Intensity-dependent Rabi model with a Stark term: lowest level of a sector

A doublet (σz = ±1, σ₊ = σ₋† = |↑⟩⟨↓|) couples to an untruncated oscillator a. In units of a's quantum,
H = a†a + σz + 0.25σz a†a + 0.1(a√(a†a) + √(a†a)a†)(σ₊ + σ₋).
Enclose the lowest energy E among the states that H connects to |0,↓⟩ (no quanta).

Bounds are rounded outwards (lower ones down, upper ones up). Gaps, misses and percentage errors come from the printed numbers.

a√(a†a)σ₊ annihilates |0,↓⟩, and √(a†a)a†σ₊ and √(a†a)a†σ₋ alternately generate |0,↓⟩, |1,↑⟩, |2,↓⟩, |3,↑⟩, |4,↓⟩, …. In this chain d(n) = ⟨n|H|n⟩ and β(n) = ⟨n−1|H|n⟩², counting sites from 0.
|2j,↓⟩: d(2j) = 2j − 1 − 0.25(2j) = 1.5j − 1, β(2j) = 0.01(2j)².
|2j+1,↑⟩: d(2j+1) = (2j+1) + 1 + 0.25(2j+1) = 2.5j + 2.25, β(2j+1) = 0.01(2j+1)².
Thus d = −1, 2.25, 0.5, 4.75, 2, 7.25, 3.5, 9.75, … and β = 0, 0.01, 0.04, 0.09, 0.16, 0.25, 0.36, 0.49, ….

For any weight q > 0, a link can lower the energy by at most qψ(n)² + (β/q)ψ(n−1)², by a completed square. So H ≥ diag R, with R(n) = d(n) − q(n) − β(n+1)/q(n+1) and q(0) = 0. The weights q(2j) = 0.1(2j) and q(2j+1) = 2j+1 give
R(2j) = 1.5j − 1 − 0.1(2j) − 0.01(2j+1) = 1.28j − 1.01,
R(2j+1) = 2.5j + 2.25 − (2j+1) − 0.1(2j+2) = 0.3j + 1.05.
So R = −1.01, 1.05, 0.27, 1.35, 1.55, … and E ≥ R(0) = −1.01.

Now keep sites 0 to 3 exact. For the tail, q(2j) = 0.625(2j) and q(2j+1) = 0.625(2j+1) give
R(2j) = 1.5j − 1 − 0.625(2j) − 0.016(2j+1) = 0.218j − 1.016,
R(2j+1) = 2.5j + 2.25 − 0.625(2j+1) − 0.016(2j+2) = 1.218j + 1.593.
Beyond site 3, R(n) ≥ R(4) = −0.58 ≥ x = −1.0032, so there the pivots of H − x, eliminated inwards by p(n) = d(n) − x − β(n+1)/p(n+1), are at least q(n). From q(4) = 2.5, rounding down:
p(3): 5.7532 − 0.16/2.5 → 5.6892
p(2): 1.5032 − 0.09/5.6892 → 1.4873
p(1): 3.2532 − 0.04/1.4873 → 3.2263
p(0): 0.0032 − 0.01/3.2263 → 0.0001
All are positive, so E ≥ −1.0032. The state ψ = (100, −3) has Σψ² = 10009 and Σdψ² = −10000 + 20.25 = −9979.75, and the links subtract 2(300√0.01) ≥ 60, so ⟨H⟩ ≤ (−9979.75 − 60)/10009 ≤ −1.003.

The coupling lowers the level by S = d(0) − E ≈ 0.00310. Each row is a separate certificate, whose pivots keep more digits than the worked ones.
last site kept | lower (pivots) | upper (chain cut there) | gap/S | time
1 | −1.003105 | −1.003074 | 0.010 | 4 ms
2 | −1.00310019 | −1.00309934 | 2.7e-4 | 4 ms
3 | −1.0030996172 | −1.0030996141 | 1.0e-6 | 3 ms

The bound −1.01 misses by 223% of S, of which 29% is ⟨R⟩ − R(0) and 71% the dropped squares. Uncertified, ⟨a†a⟩ ≈ 9.95e-4 and ⟨σz⟩ ≈ −0.998.

Second-order perturbation theory about site 0 gives −1 − 0.01/3.25 ≈ −1.00307692, which is too high by 0.73% of S. Fourth order adds (0.01/3.25²)(0.01/3.25 − 0.04/1.5) ≈ −0.00002233, and the sum, −1.00309925, is too high by 0.012% of S. Without the odd links (rotating-wave approximation) the lowest level is the unpaired |0,↓⟩, at −1, which is too high by 100% of S.

With the couplings scaled by λ, new round weights, and the miss and S taken from each row's upper bound:
λ | bound from the least R | E | its miss/S
0.25 | −1.000625 | [−1.000193, −1.000192] | 226%
0.5 | −1.002500 | [−1.000771, −1.000770] | 225%
1.5 | −1.01875 | [−1.00705, −1.00704] | 166%
2 | −1.0400 | [−1.0127, −1.0126] | 217%
3 | −1.0900 | [−1.0299, −1.0298] | 202%